TM gap above band 3 of a hexagonal photonic crystal of round rods, with plane group p3m1

Light in the plane of an infinite crystal obeys −∇²E = (2πν)² εE, for the field perpendicular to the plane, where ν is 1 over the vacuum wavelength. The cell is spanned by two unit vectors 120° apart. With centres in fractional coordinates, ε = 6 in discs of radius 0.07 centred at (0.15, 0.3), (0.15, 0.85) and (0.7, 0.85); and ε = 1 elsewhere. Bound max ν₃(k) and min ν₄(k) over the Brillouin zone.

Bounds, including that on |k|, are rounded outwards (lower ones down, upper ones up). So are the percentages that bound gap/midgap, which come from the printed bounds on ν.

Wave vectors are listed in the reciprocal basis, so exp(2πi G·r) is periodic for integers G = (h, j), and |G|² = (4/3)[h² + hj + j²]. The discs fill f = 3×π×0.07²/(√3/2) ≈ 0.05333 of the cell. So ε has mean 1.267 and Fourier coefficients 5 × f F S, where F = 2J₁(x)/x at x = 2π|G| × radius, and S is the mean of exp(−2πi G·r) over the centres. These are the first few, with each entry calculated from unrounded values:

G | G² | x | F | S | coefficient
(1, 0) | 4/3 | 0.51 | 0.968 | 0.289 − 0.222i | 0.075 − 0.057i
(1, 1) | 4 | 0.88 | 0.906 | −0.301 | −0.073
(2, 0) | 16/3 | 1.02 | 0.876 | −0.476 − 0.830i | −0.111 − 0.194i
(2, 1) | 28/3 | 1.34 | 0.791 | −0.074 − 0.407i | −0.016 − 0.086i
(3, 0) | 12 | 1.52 | 0.737 | −0.364 − 0.402i | −0.072 − 0.079i
(2, 2) | 16 | 1.76 | 0.660 | 0.873 | 0.154
(3, 1) | 52/3 | 1.83 | 0.636 | 0.214 + 0.119i | 0.036 + 0.020i

Write [g] for a function's matrix in the kept plane waves. Ritz's method, with [ε], gives upper bounds. By Cauchy–Schwarz, multiplication by a positive g is at least the operator that is [1/g]⁻¹ on those waves and 0 on the rest. Apply that to g = c − ε, with a constant c > 6. The omitted waves then decouple and see ε = c. So replacing [ε] by c − [1/g]⁻¹ gives lower bounds, so long as each omitted wave has |k + G|² ≥ cν².

Symmetry and time reversal leave 1/12 of the zone, a triangle with corners Γ = (0, 0), M = (1/2, 0) and K = (1/3, 1/3). There |k| ≤ 0.667, so c = (least omitted |G| − 0.667)²/1.09², rounded down, serves up to ν = 1.09. Where a coarse search puts the edges:

waves | next G² | c | ν₃ at Γ | ν₄ at M | time
13 | 16/3 | 2.27 | ≤ 0.872, no lower bound | ≤ 0.921, no lower bound | 3 ms
43 | 52/3 | 10.2 | [0.777, 0.850] | [0.878, 0.908] | 10 ms
121 | 48 | 32.9 | [0.8314, 0.8375] | [0.8998, 0.9026] | 56 ms
349 | 388/3 | 96.4 | [0.8355, 0.8370] | [0.90159, 0.90215] | 0.96 s

With 349 waves, the symmetry points and corners have:

k | vacuum ν² | ν₃ | ν₄
Γ | 0, 4/3 (×6) | [0.835, 0.837] | [1.026, 1.027]
M | 1/3 (×2), 1 (×2) | [0.797, 0.799] | [0.901, 0.903]
K | 4/9 (×3), 16/9 (×3) | [0.625, 0.626] | [0.970, 0.973]

The quadratic form is convex in k. So on a triangle, the top Ritz value in the centre's three lowest states is greatest at a corner, and bounds ν₃ from above. Five triangles give ν₃ ≤ 0.8531:

corners | its ν there
Γ, (1/8, 0), (1/12, 1/12) | 0.8531, 0.8331, 0.8306
(1/12, 1/12), (1/4, 0), (1/6, 1/6) | 0.8342, 0.8306, 0.7833
(1/8, 0), (1/4, 0), (1/12, 1/12) | 0.8334, 0.8209, 0.8313
(1/6, 1/6), M, K | 0.7820, 0.8388, 0.6336
(1/4, 0), M, (1/6, 1/6) | 0.8301, 0.8113, 0.7841

For ν₄, take the lower-bound form, replace it by its tangent in k at the centre, and add a large penalty, of rank three, on its own three lowest states there. The least eigenvalue is then at most ν₄², and concave in k, so it's least at a corner. Five triangles give ν₄ ≥ 0.8723:

corners | its ν there
Γ, (1/4, 0), (1/6, 1/6) | 0.9991, 0.9305, 0.9239
(1/6, 1/6), (1/3, 1/12), K | 0.9402, 0.9169, 0.9543
(1/4, 0), M, (1/6, 1/6) | 0.9268, 0.8723, 0.9358
(1/3, 1/12), (5/12, 1/6), K | 0.9121, 0.9464, 0.9621
(1/3, 1/12), M, (5/12, 1/6) | 0.9224, 0.8820, 0.9388

Now bisect the worst cell repeatedly, each half keeping its parent's bound if that is better.

triangles | max ν₃ ≤ | min ν₄ ≥ | gap/midgap ≥ | time
1 + 1 | 0.9719 | 0.8584 | not proved | 0.3 s
5 + 5 | 0.8531 | 0.8723 | 2.2% | 1.8 s
20 + 20 | 0.8370 | 0.9011 | 7.3% | 9.7 s
20 + 80 | 0.8370 | 0.9015 | 7.4% | 28 s

So 0.8370 < ν < 0.9015 has no TM mode. Conversely ν₃ ≥ 0.8355 at Γ and ν₄ ≤ 0.90215 at M, which encloses both edges and limits the ratio to 7.7%. Before rounding, the cutoff's uncertainty in those two levels makes up nearly all of the enclosures' combined width. Those two Ritz states hold 65% and 23% of their electric energy where ε = 6.

TE modes fill this gap: band 3 runs from below 0.649 at K to above 1.075 at Γ.

With 151 waves and other sizes:

radius | max ν₃ | min ν₄
0.055 | [0.913, 0.924] | [0.931, 0.935]
0.065 | [0.856, 0.865] | [0.909, 0.913]
0.075 | [0.805, 0.812] | [0.889, 0.893]
0.085 | [0.759, 0.767] | [0.870, 0.874]

Raising ε anywhere lowers every frequency, so 0.865 < ν < 0.889 stays free of TM modes even if each radius errs independently by up to 0.005.